The saturation field of the spin-2 Heisenberg J₁–J₂ chain

Each site n ∈ ℤ has a spin Sₙ of length 2 (ħ = 1), and

H = H₀ − h Sᶻ_total, with H₀ = Σₙ [Sₙ·Sₙ₊₁ + Sₙ·Sₙ₊₂].

Bracket h_sat, the least h at which the polarized state is a ground state.

Upper bounds are rounded up, after adding a tiny safety margin.

The polarized state has ⟨H₀⟩ = 8 per site. A magnon (one spin lowered by a step) of momentum k costs h + T(k), with T(k) = −8 + 4 cos k + 4 cos 2k.

With u = cos k, h + T = h + 8u² + 4u − 12. This is h at k = 0 and h − 8 at k = π. Over all k, the largest root in h occurs at cos k = −1/4. Below it a magnon lowers the energy, so h_sat ≥ h₁ = 12.5, where h + T = 8(u + 0.25)².

For each spin let ν = s − Sᶻ and β = S⁺/√(2s). Then, summing the quadratic form over sites, H = const + β†(h + T)β + V, with

V = Σₙ [νₙνₙ₊₁ + νₙνₙ₊₂ + (h − 8) νₙ(νₙ − 1)/4].

At h = 12.5, with |A|² = A†A, β†(h + T)β = Σₙ [(1/8) |2S⁺ₙ + S⁺ₙ₊₁ + 2S⁺ₙ₊₂|²]. Every part is nonnegative at h₁, so h_sat = h₁ exactly.

For comparison, H is the sum of the translates of

K = (1/2) (S₁·S₂ + S₂·S₃) + S₁·S₃ − h[(1/3) (Sᶻ₁ + Sᶻ₂ + Sᶻ₃)],

whose polarized state lies below all its states with 1, 2, 3 and 4 magnons beyond h ≈ 15.00000, 13.500, 12.000 and 10.500 respectively (no larger number needs more than the highest of these), so h_sat ≤ 15.00001. Adding to K the best terms that cancel between translates gives 12.50001.

With coupling g on Sₙ·Sₙ₊₂, the cluster S₁S₂S₃ confirms each h₁ as h_sat to 0.00001:

g | h₁ | reached at
−1 | 8 | k = π
0.25 | 8 | k = π
0.5 | 9 | cos k = −1/2
1.5 | 49/3 | cos k = −1/6
2 | 20.25 | cos k = −1/8
3 | 169/6 | cos k = −1/12